Ternary alloy on the kagome lattice: how to share the energy among clusters

The infinite kagome lattice consists of the integer points (x, y) with x and y not both even, with metric R² = x² + xy + y². Each site holds an atom X, Y or Z. An X or Y has the energy −μ, and a pair of them has V, labelled by its symmetry class and species. Z has no energy.

class | R² | example | pairs per site
1 | 1 | (1,0) to (0,1) | 2
3 | 4 | (0,1) to (2,1), a site at its midpoint | 2

Bound the ground-state energy per site, E₀, for (V₁_XX, V₁_YY, V₁_XY, V₃_XX, V₃_YY, V₃_XY, μ_X, μ_Y) = (5, 4, 1, 2, −1, 1, 11, 11), (5, 1, 3, 1, 1, −1, 9, 3) and (4, 1, 4, 3, 4, −2, 6, 13).

With θ and P the fractions of sites and of ordered pairs that hold those species, the energy per site is E = 2V₁_XX P₁_XX + 2V₁_YY P₁_YY + 4V₁_XY P₁_XY + 2V₃_XX P₃_XX + 2V₃_YY P₃_YY + 4V₃_XY P₃_XY − μ_X θ_X − μ_Y θ_Y. If a cluster's energy ε averages to E over its symmetry images, then E₀ ≥ min ε. Equal shares divide each coefficient by the number of such terms in the cluster. Optimized shares, from a linear program, move weight between terms that are congruent under the lattice's symmetries. Consistent marginals also allow differences of congruent products that are not in H, which average to zero too. Every bound is checked exactly on all states. The clusters need not be nested, and a site's letter also stands for its value.

sites | cluster | terms in θ_X, θ_Y, P₁_XX, P₁_YY, P₁_XY, P₃_XX, P₃_YY, P₃_XY | states up to symmetry
4 | a (1,0), b (0,1), c (2,1), d (1,2) | 4, 4, 2, 2, 4, 2, 2, 4 | 27
5 | a (1,0), b (0,1), c (1,1), d (2,1), e (1,2) | 5, 5, 6, 6, 12, 2, 2, 4 | 81
7 | a (1,0), b (3,0), c (0,1), d (1,1), e (2,1), f (3,1), g (1,2) | 7, 7, 9, 9, 18, 4, 4, 8 | 1134

The 4-site cluster can be checked by hand. The table below lists its states up to symmetry, with their sums of the terms in θ_X, θ_Y, P₁_XX, P₁_YY, P₁_XY, P₃_XX, P₃_YY, P₃_XY, and their energies.
For (5, 4, 1, 2, −1, 1, 11, 11), equal shares for (θ_X, θ_Y, P₁_XX, P₁_YY, P₁_XY, P₃_XX, P₃_YY, P₃_XY) are (−11/4, −11/4, 5, 4, 1, 2, −1, 1), which gives ε₁ ≥ −33/4.
For (5, 1, 3, 1, 1, −1, 9, 3), equal shares are (−9/4, −3/4, 5, 1, 3, 1, 1, −1), which gives ε₂ ≥ −9/2.
For (4, 1, 4, 3, 4, −2, 6, 13), equal shares are (−3/2, −13/4, 4, 1, 4, 3, 4, −2), which gives ε₃ ≥ −9.

abcd | sums of its terms | 4ε₁ | 4ε₂ | 4ε₃
ZZZZ | 0, 0, 0, 0, 0, 0, 0, 0 | 0 | 0 | 0
ZZZX | 1, 0, 0, 0, 0, 0, 0, 0 | −11 | −9 | −6
ZZZY | 0, 1, 0, 0, 0, 0, 0, 0 | −11 | −3 | −13
ZZXX | 2, 0, 1, 0, 0, 0, 0, 0 | −2 | 2 | 4
ZZXY | 1, 1, 0, 0, 1, 0, 0, 0 | −18 | 0 | −3
ZZYY | 0, 2, 0, 1, 0, 0, 0, 0 | −6 | −2 | −22
ZXZX | 2, 0, 0, 0, 0, 0, 0, 0 | −22 | −18 | −12
ZXZY | 1, 1, 0, 0, 0, 0, 0, 0 | −22 | −12 | −19
ZXXZ | 2, 0, 0, 0, 0, 1, 0, 0 | −14 | −14 | 0
ZXXX | 3, 0, 1, 0, 0, 1, 0, 0 | −5 | −3 | 10
ZXXY | 2, 1, 0, 0, 1, 1, 0, 0 | −21 | −5 | 3
ZXYZ | 1, 1, 0, 0, 0, 0, 0, 1 | −18 | −16 | −27
ZXYX | 2, 1, 0, 0, 1, 0, 0, 1 | −25 | −13 | −17
ZXYY | 1, 2, 0, 1, 0, 0, 0, 1 | −13 | −15 | −36
ZYZY | 0, 2, 0, 0, 0, 0, 0, 0 | −22 | −6 | −26
ZYXX | 2, 1, 1, 0, 0, 0, 0, 1 | −9 | −5 | −17
ZYXY | 1, 2, 0, 0, 1, 0, 0, 1 | −25 | −7 | −24
ZYYZ | 0, 2, 0, 0, 0, 0, 1, 0 | −26 | −2 | −10
ZYYX | 1, 2, 0, 0, 1, 0, 1, 0 | −33 | 1 | 0
ZYYY | 0, 3, 0, 1, 0, 0, 1, 0 | −21 | −1 | −19
XXXX | 4, 0, 2, 0, 0, 2, 0, 0 | 12 | 12 | 32
XXXY | 3, 1, 1, 0, 1, 1, 0, 1 | −8 | 2 | 5
XXYY | 2, 2, 1, 1, 0, 0, 0, 2 | 0 | −8 | −34
XYXY | 2, 2, 0, 0, 2, 0, 0, 2 | −28 | −8 | −22
XYYX | 2, 2, 0, 0, 2, 1, 1, 0 | −32 | 8 | 22
XYYY | 1, 3, 0, 1, 1, 0, 1, 1 | −24 | −2 | −17
YYYY | 0, 4, 0, 2, 0, 0, 2, 0 | −20 | 4 | −12

For (5, 4, 1, 2, −1, 1, 11, 11), take species X where y ≡ 0 mod 4; species Z for 2; otherwise species Y (6-site cell). Its moments (θ_X, θ_Y, P₁_XX, P₁_YY, P₁_XY, P₃_XX, P₃_YY, P₃_XY) are (1/6, 2/3, 0, 1/3, 1/6, 0, 2/3, 0), so E₀ ≤ −43/6. The table gives a lowest state of each cluster under equal shares, and its lower bounds. Gaps, in brackets, are relative to the ordering energy (a uniformly random configuration’s energy minus this one’s), −38/9 + 43/6 = 53/18. Consistent marginals gain nothing over optimized shares on these clusters. An entry “same” repeats the bound to its left.

sites | lowest state | equal | optimized
4 | ZYYX | −33/4 (37%) | same
5 | YYXYY | −9 (62%) | −43/6
7 | YYXZZXY | −530/63 (42%) | −43/6

So E₀ = −43/6. On 5 sites equal shares pick YYXYY, which, averaged over the cluster's symmetries, gives ⟨aʸcˣ⟩ = 1 but ⟨aʸbˣ⟩ = 0 (aˣ is 1 if a holds X, and otherwise 0), although these are congruent.

For (5, 1, 3, 1, 1, −1, 9, 3), take species Y at (0,1), (1,1), (0,3), (3,3); species X at (2,1), (3,1), (1,3), (2,3); otherwise species Z, with periods (4,0), (0,4) (12-site 2×2 cell). Its moments are (1/3, 1/3, 1/12, 1/12, 1/12, 0, 0, 1/3), so E₀ ≤ −10/3. Gaps, in brackets, are relative to the ordering energy, −4/3 + 10/3 = 2. Consistent marginals gain nothing over optimized shares on these clusters.

sites | lowest state | equal | optimized
4 | ZXZX | −9/2 (58%) | same
5 | XXZYY | −24/5 (73%) | −10/3
7 | YYXZZXX | −92/21 (52%) | −10/3

So E₀ = −10/3. On 5 sites equal shares pick XXZYY, which gives ⟨cˣ⟩ = 0 but ⟨aˣ⟩ = 1/2.

For (4, 1, 4, 3, 4, −2, 6, 13), take species X at (0,1), (1,2), (3,3); species Z at (1,1), (3,2), (0,3); otherwise species Y, with periods (4,0), (0,4) (12-site 2×2 cell). Its moments are (1/4, 1/2, 0, 1/4, 1/8, 0, 0, 1/4), so E₀ ≤ −15/2. Gaps, in brackets, are relative to the ordering energy, −25/9 + 15/2 = 85/18. Consistent marginals gain nothing over optimized shares on these clusters.

sites | lowest state | equal | optimized
4 | ZXYY | −9 (32%) | same
5 | XXZYY | −149/15 (52%) | −15/2
7 | YYYZZYX | −620/63 (50%) | −15/2

So E₀ = −15/2.

The linear programs for the two largest clusters took 0.07 s on 5 sites and 0.5 s on 7 sites.